Casimir bounds for Fe₈ as a sulfide-bridged doubly bridged double cubane

Sites 1, 2, 7, 8 are Fe³⁺ (s = 5/2); sites 3, 4, 5, 6 are Fe²⁺ (s = 2). H = Σ J Sᵢ·Sⱼ over 14 bonds (model values, cm⁻¹):
J = 400 on 1–2, 7–8
J = 100 on 1–3, 1–4, 2–3, 2–4, 3–4, 3–6, 4–5, 5–6, 5–7, 5–8, 6–7, 6–8
Bound E₀, the lowest of its 810,000 energies, by splitting H into solvable pieces.

Bounds are rounded outwards (lower ones down, upper ones up). Gaps come from the printed bounds.

If H is a sum of pieces, E₀ is at least the sum of their lowest eigenvalues. S(A) sums the spins on the sites A, so S(A)² = Σ s(s+1) + 2Σ Sᵢ·Sⱼ. Two such spins of sizes a and b, coupled to c (written a ⊗ b → c), have S(A)·S(B) = [c(c+1) − a(a+1) − b(b+1)]/2. Images are under the 16 symmetries generated by (7 8), (3 4)(5 6), (1 2) and (1 7)(2 8)(3 5)(4 6).

Minimizing each bond, E₀ ≥ −2×400×(5/2)×(5/2 + 1) − 8×100×2×(5/2 + 1) − 4×100×2×(2 + 1) = −15000. That would need S₃·S(1,2,4,6) = −2×7 − 2×6 = −26, below its minimum −20.

A star is a site with some of its neighbours. A linear program shares the couplings among stars:
  100 S₁·S(2,3) ≥ −100×(5/2)×(9/2 + 1) = −1375 [8 images]
  50 S₃·S(4,6) ≥ −50×2×(4 + 1) = −500; likewise S₄·S(3,5), S₅·S(4,6) and S₆·S(3,5)
Pairs in several pieces get their full J: 4×100 = 400 on 1–2; 2×50 = 100 on 3–4, 3–6 (and pairs equivalent by symmetry). So E₀ ≥ −8×1375 − 4×500 = −13000. No weights do better: ⟨Sᵢ·Sⱼ⟩ = −8.75 on 1–2, 7–8; −5 on 1–3, 1–4, 2–3, 2–4, 5–7, 5–8, 6–7, 6–8; −6 on 3–4, 5–6; −4 on 3–6, 4–5 obeys all such inequalities at this energy. But it makes S(1,2,3,4)² = 29.5 + 2×(−8.75 − 4×5 − 6) = −40, below its minimum 0.

Adding triangles and tetrahedra:
  50 S(1,2,3,4)² ≥ 0; likewise S(5,6,7,8)²
  300 S₁·S₂ ≥ −300×(5/2)×(5/2 + 1) = −2625; likewise S₇·S₈
  100 S₃·S₆ ≥ −100×2×(2 + 1) = −600; likewise S₄·S₅
Pairs in several pieces get their full J: 300 + 100 = 400 on 1–2 (and pairs equivalent by symmetry). Subtract the squares' s(s+1) terms, 200×8.75 + 200×6 = 2950. So E₀ ≥ −2×2625 − 2×600 − 2950 = −9400. Bicliques such as S(1,2)·S(3,4) gain nothing.

S(A)², S(B)² and S(A)·S(B) commute, so mixed pieces are solvable too, bonded or not:
  50 S₃·S(1,2,4,6) + 10 S(1,2,4,6)² is least at 2 ⊗ 5 → 3: 50×(−12) + 10×30 = −300 [4 images]
  10 S(1,2)·S(3,4) + 160 S(1,2)² is least at 0 ⊗ 4 → 4: 10×0 + 160×0 = 0 [2 images]
  −20 S₃·S(5,7,8) + 10 S(5,7,8)² is least at 2 ⊗ 2 → 4: −20×4 + 10×6 = −20 [4 images]
Pairs in several pieces get their full J: 320 + 4×20 = 400 on 1–2; 50 + 2×20 + 10 = 100 on 1–3; 20 − 20 = 0 on 1–5; 2×50 = 100 on 3–4, 3–6; 2×20 − 2×20 = 0 on 3–5 (and pairs equivalent by symmetry). Subtract the squares' s(s+1) terms, 120×6 + 800×8.75 = 7720. So E₀ ≥ −4×300 − 4×20 − 7720 = −9000.

Any state's mean energy bounds E₀ from above. A collinear state with 2, 3, 5, 7 down frustrates 1–4, 2–3, 5–7, 6–8 and gives −2×2500 − 4×500 − 4×400 + 4×500 = −6600. In a coupled state Sᵢ acts as gᵢS(A) (projection theorem), with g = 1 at first. Joining A to B adds the energy K times the product S(A)·S(B), where K = Σ J gᵢgⱼ over the bonds between them:
  Align S(3,5) to 4: g = 1/2.
  Align S(4,6) to 4: g = 1/2.
  S₇ with S₈, 5/2 ⊗ 5/2 → 0: product (0 − 8.75 − 8.75)/2 = −8.75, K = 400, energy −3500.
  S(3,5) with S(4,6), 4 ⊗ 4 → 0: product (0 − 20 − 20)/2 = −20, K = 4×100×(1/2)×(1/2) = 100, energy −2000.
  S₁ with S₂, 5/2 ⊗ 5/2 → 0: product (0 − 8.75 − 8.75)/2 = −8.75, K = 400, energy −3500.
So E₀ ≤ −2×3500 − 2000 = −9000, with S = 0.

method | certified E₀ | relative gap to −9000.0
14 bonds | ≥ −15000.0 | 67%
+ 60 stars | ≥ −13000.0 | 44%
+ 10 triangles and tetrahedra | ≥ −9400.0 | 4.4%
+ 7 bicliques | ≥ −9400.0 | 4.4%
10 pieces as above | ≥ −9000.0 | 0
SDP, ⟨O†O⟩ ≥ 0 for O linear in the spins (7 moments, <0.1 s) | ≥ −9400.1 | 4.4%
SDP, O quadratic (67 moments, <0.1 s) | ≥ −9000.01 | <0.001%
collinear | ≤ −6600.0 | 27%
coupled | ≤ −9000.0 | 0

The bounds meet: E₀ = −9000 cm⁻¹ exactly, and the coupled state minimizes every piece of the last split at once.